Ground-state bootstrap of two coupled Kerr oscillators with three-photon driving

Bosonic modes a and b have, with no cut-off on the number of quanta,
  H = a†²a² − 3a†a − 0.25(a†³ + a³) + b†²b² + (a†b†a + a†ab).
Bound its lowest eigenvalue E₀ on both sides.

Bounds, including derived ones, are rounded outwards (lower ones down, upper ones up). Widths and growth factors come from the printed numbers.

H conserves a†a modulo 3. Means are taken in a ground state, averaged over all phase rotations that fix H and complex conjugation, so they are real. The equations of motion are
  [a, H] = 2a†a² − 0.75a†² + b†a + ab − 3a
  [b, H] = 2b†b² + a†a
Stationarity, ⟨[O, H]⟩ = 0, gives
  O = b: 2⟨b†b²⟩ + ⟨a†a⟩ = 0
  O = b²: 4⟨b†b³⟩ + 2⟨a†ab⟩ + 2⟨b²⟩ = 0
  O = a³: 6⟨a†a⁴⟩ − 2.25⟨a†²a²⟩ + 3⟨a³b⟩ + 3⟨b†a³⟩ − 3⟨a³⟩ − 4.5⟨a†a⟩ − 1.5 = 0
  O = a†ab: 2⟨a†b†ab²⟩ + ⟨a†²a²⟩ + 0.75⟨a³b⟩ − 0.75⟨b†a³⟩ + ⟨a†a⟩ = 0
No operator lowers the ground energy, so ⟨O†[H, O]⟩ ≥ 0:
  O = a: −2⟨a†²a²⟩ + 0.75⟨a³⟩ − 2⟨a†ab⟩ + 3⟨a†a⟩ ≥ 0
  O = a†: 2⟨a†²a²⟩ − 0.75⟨a³⟩ + 2⟨a†ab⟩ + ⟨a†a⟩ + 2⟨b⟩ − 3 ≥ 0
  O = b: −2⟨b†²b²⟩ − ⟨a†ab⟩ ≥ 0
  O = b†: 2⟨b†²b²⟩ + ⟨a†ab⟩ + 4⟨b†b⟩ ≥ 0
  O = a†a: 2.25⟨a³⟩ ≥ 0
  O = a†b: 2⟨a†²b†a²b⟩ − 2⟨a†b†²ab²⟩ − ⟨a†²a²b⟩ − 0.75⟨b†a³b⟩ + 2⟨a†b†ab²⟩ + ⟨a†b†ab⟩ − 2⟨b†²b²⟩ − 2⟨a†ab⟩ + 2⟨b†b²⟩ − 3⟨b†b⟩ ≥ 0

For a short certificate, H equals −12.2 + Σ v†Gv, where the positive pivots of G's Gaussian elimination show that it is a sum of squares:
  v = (b†b, a†a, b, b†, 1), G = [1, 0, −0.68, 0.68, −1.8; 0, 0.84, 0.76, 0.24, −2.12; −0.68, 0.76, 1.98, 0, 0.7; 0.68, 0.24, 0, 0.62, −1.38; −1.8, −2.12, 0.7, −1.38, 11.18], pivots ≈ 1.0, 0.84, 0.83, 0.017, 0.16
    v†Gv = 0.84a†²a² + b†²b² + (a†b†a + a†ab) − 3.4a†a + 11.8
  v = (a², a†), G = [0.16, −0.25; −0.25, 0.4], pivots ≈ 0.16, 0.0094
    v†Gv = 0.16a†²a² − 0.25(a†³ + a³) + 0.4a†a + 0.4
So E₀ ≥ −12.2.

By themselves, squares O†O with O above degree 2 add nothing, since their leading terms can't cancel. They count in the rows that impose both ⟨O†O⟩ ≥ 0 and ⟨O†[H, O]⟩ ≥ 0. The table has the least and greatest ⟨H⟩ that the constraints allow, for all O up to a degree, from exactly checked semidefinite duals. The width between them is relative to 1.71, the best upper bound's gain over the best coherent state, whose energy is about −7.862.

constraints | free moments | lower | upper | width | seconds
squares only | 16 | −11.90 | none | — | 0.05
both, degree 2 | 24 | −11.90 | −2.27 | 5.6 | 0.1
both, degree 3 | 52 | −9.76 | −7.88 | 1.1 | 0.3
both, degree 4 | 94 | −9.621 | −9.18 | 0.26 | 2
both, degree 5 | 152 | −9.57142255 | −9.41 | 0.094 | 17
both, degree 6 | 228 | −9.57142228 | −9.57142227 | 5.8×10⁻⁹ | 180

A trial state with 30 oscillator states a mode gives E₀ ≤ −9.57142227. With constraints left out at degree 4, each bound's distance from the opposite end of the best interval, [−9.57142228, −9.57142227], grows by the factor in brackets:

restriction | lower | upper
O above degree 2 only annihilates | −10.38 (×16) | −4.11 (×14)
O above degree 2 has at most one creation operator | −9.71 (×2.8) | −7.25 (×5.9)
no O above degree 2 mixes modes | −9.671 (×2.0) | −7.28 (×5.9)
⟨O†[H, O]⟩ ≥ 0 only to degree 3, stationarity kept | −9.624 (×1.1) | −8.92 (×1.7)
⟨O†O⟩ only to degree 3 | −9.657 (×1.7) | −8.95 (×1.6)

With ⟨H⟩ at most the trial state's energy, the constraints bound other means, beside uncertified values.

mean of | certified at degree 4 | an optimum with squares only
a†a | [3.37, 3.78] | 4.06
b†b | [1.59, 1.71] | 1.79
a†²a² | [9.1, 11.5] | 12.47
a†b†ab | [5.5, 6.6] | 7.28

The best coherent state, rounded to a = 1.8 and b = −1.2, gives E₀ ≤ −7.840. On the Fock states |3, 0⟩, |3, 1⟩, |3, 2⟩, |3, 3⟩, |6, 2⟩,
  H = [−3, 3, 0, 0, 0; 3, −3, 3√2, 0, 0; 0, 3√2, −1, 3√3, −0.5√30; 0, 0, 3√3, 3, 0; 0, 0, −0.5√30, 0, 14],
and the vector (−0.55, 1, −0.89, 0.41, −0.11) gives E₀ ≤ −8.4. The ratio ⟨a†²a²⟩/⟨a†a⟩² is in [0.63, 1.02], which doesn't decide between bunching and antibunching.